The 1sσ level of NC¹²⁺ at R = 0.12 bohr

An electron in ℝ³ has H = −½Δ − 7/r_A − 6/r_B in atomic units, with A and B fixed 0.12 apart. In ξ = (r_A+r_B)/0.12 and η = (r_B−r_A)/0.12, 1sσ has axial angular momentum m = 0, no node in ξ and no node in η. We enclose the 1sσ eigenvalue E.

Bounds are rounded outwards (lower ones down, upper ones up). Gaps and percentages come from the printed numbers, unless stated otherwise.

At R = 0 the level is the 1s state of charge 13, at −169/2. At large R, 1sσ becomes A's n = 1 parabolic state with n₁ = 0, n₂ = 0, at −49/2.

With E = −(1250/9)p², 2r_Ar_B(H−E) splits into
X = −∂(ξ²−1)∂ + p²(ξ²−1) − 1.56ξ on ξ > 1 and Y = −∂(1−η²)∂ + p²(1−η²) − 0.12η on |η| < 1.
Let α be X's lowest eigenvalue, and β Y's lowest. Both grow with p, and they cancel at the p of 1sσ. So any p and λ with α ≥ λ ≥ −β prove E ≥ −(1250/9)p², and the reverse inequalities prove the reverse.

For a lower bound take p = 0.693 and λ = −0.31, and put ν = 1.56/2p = 260/231 and x = 1.386(ξ−1). Expand in Laguerre functions, f = e^(−x/2) Σ cₖLₖ(x). X is the diagonal 2.772(k+1/2) − ν(ν−1) − 1.56, plus D†D with D = x d/dx + x/2 − 29/231. D†D is a sum of squares that link neighbouring k. Dropping the squares that reach k ≥ 2 can only lower X + 0.31. It leaves a diagonal tail ≥ 5.53 and this form, exact in the proof and rounded here:
−0.005302c₀² + 2.767c₁² + (0.1255c₀ + c₁)².
Gaussian elimination, here and below on the exact form, gives the pivots 0.0105 (c₀), 2.26 (c₁). Each negative one counts an eigenvalue under λ, and with no negative pivot, α ≥ −0.31.

On series Σ (2l+1)uₗPₗ(η) of Legendre polynomials, Y − 0.31 has the form Σ [(2l+1)(l²+l−0.43)uₗ² + 0.12(l+1)(uₗ−uₗ₊₁)² + 0.480249(l+1)(l+2)(uₗ−uₗ₊₂)²/(2l+3)]. Dropping the squares that reach l ≥ 4 leaves a tail ≥ 19.57 and this symmetric 4×4 band matrix:
l | diagonal | to l+1 | to l+2 | pivot
0 | 0.01017 | −0.12 | −0.3202 | 0.0102
1 | 5.646 | −0.24 | −0.5763 | 4.23
2 | 28.77 | −0.36 | – | 14.9
3 | 81.93 | – | – | 81.8
With no negative pivot, β ≥ 0.31 and E ≥ −(1250/9)(0.693)² ≥ −66.71.

For an upper bound keep every square, but set the coefficients with k ≥ 2 or l ≥ 4 to zero, which can only raise α and β. At p = 0.69, λ = −0.313 and ν = 26/23, X + 0.313 gives
−0.01445c₀² + 2.746c₁² + (0.1304c₀ + c₁)² + (−0.8696c₁)²,
which is about −0.15 at (c₀, c₁) = (23, −1), so α < −0.313. Y − 0.313 gives Σ [(2l+1)(l²+l−0.433)uₗ² + 0.12(l+1)(uₗ−uₗ₊₁)² + 0.4761(l+1)(l+2)(uₗ−uₗ₊₂)²/(2l+3)], which is about −16 at (u₀, u₁, u₂, u₃) = (100, 2, 1, 0). So β < 0.313 and E < −66.12.

Keeping N Laguerre and L Legendre terms, and tuning p, gives these bounds on E. The spreads are the distances between the two bounds on α, and on β, at the true p.
N | L | α spread | β spread | lower | upper | gap/(−E) | time
0 | 0 | – | – | −93.0 | none | – | 5 ms
2 | 2 | 0.0007 | 0.3 | −84.7 | −66.0 | 28% | 7 ms
2 | 4 | 0.0007 | 0.0001 | −66.280 | −66.244 | 0.054% | 7 ms
3 | 6 | 8×10⁻⁵ | 3×10⁻⁹ | −66.2562 | −66.2528 | 0.0051% | 7 ms
4 | 6 | 1×10⁻⁵ | 3×10⁻⁹ | −66.25429 | −66.25376 | 0.00080% | 7 ms
5 | 6 | 3×10⁻⁶ | 3×10⁻⁹ | −66.25402 | −66.25391 | 0.00017% | 9 ms
6 | 6 | 6×10⁻⁷ | 3×10⁻⁹ | −66.253967 | −66.253942 | 3.8×10⁻⁵% | 6 ms
8 | 6 | 5×10⁻⁸ | 3×10⁻⁹ | −66.2539529 | −66.2539507 | 3.3×10⁻⁶% | 7 ms
The first row, with no squares, solves 2p + 0.78/p − 0.6084/p² = 1.68. With long cuts but one whole group of squares omitted, the bound is −84.7 without p²(1−η²) (28% too low), −71.3 without 0.12(1−η) (7.6% too low) and −66.76 without D†D (0.76% too low).

Uncertified, the eigenfunctions of X and Y for 1sσ have ⟨ξ⟩ = 1.769, ⟨ξ²⟩ = 3.708, ⟨η⟩ = 0.044 and ⟨η²⟩ = 0.348. So ⟨1/r_A⟩ = (50/3)(1.769 + 0.044)/(3.708 − 0.348) = 8.99, ⟨1/r_B⟩ = (50/3)(1.769 − 0.044)/(3.708 − 0.348) = 8.56. Their unrounded values give ⟨−½Δ⟩ = 48.0 and, by the virial theorem, dE/dR = 152.

Changing the number of ξ nodes from 0, cuts that reach a gap of 0.01% before rounding give:
level | ξ, η nodes | p | N | L | E
1sσ | 0, 0 | 0.69 | 3 | 5 | [−66.257, −66.252]
2sσ | 1, 0 | 0.37 | 5 | 3 | [−18.631, −18.628]
3sσ | 2, 0 | 0.25 | 8 | 3 | [−8.6264, −8.6261]
4sσ | 3, 0 | 0.19 | 19 | 3 | [−4.9545, −4.9544]
5sσ | 4, 0 | 0.15 | 37 | 3 | [−3.2112, −3.2111]
Written as −169/(2(n−δ)²), their midpoints have the quantum defects δ ≈ −0.129, −0.130, −0.130, −0.130 and −0.130.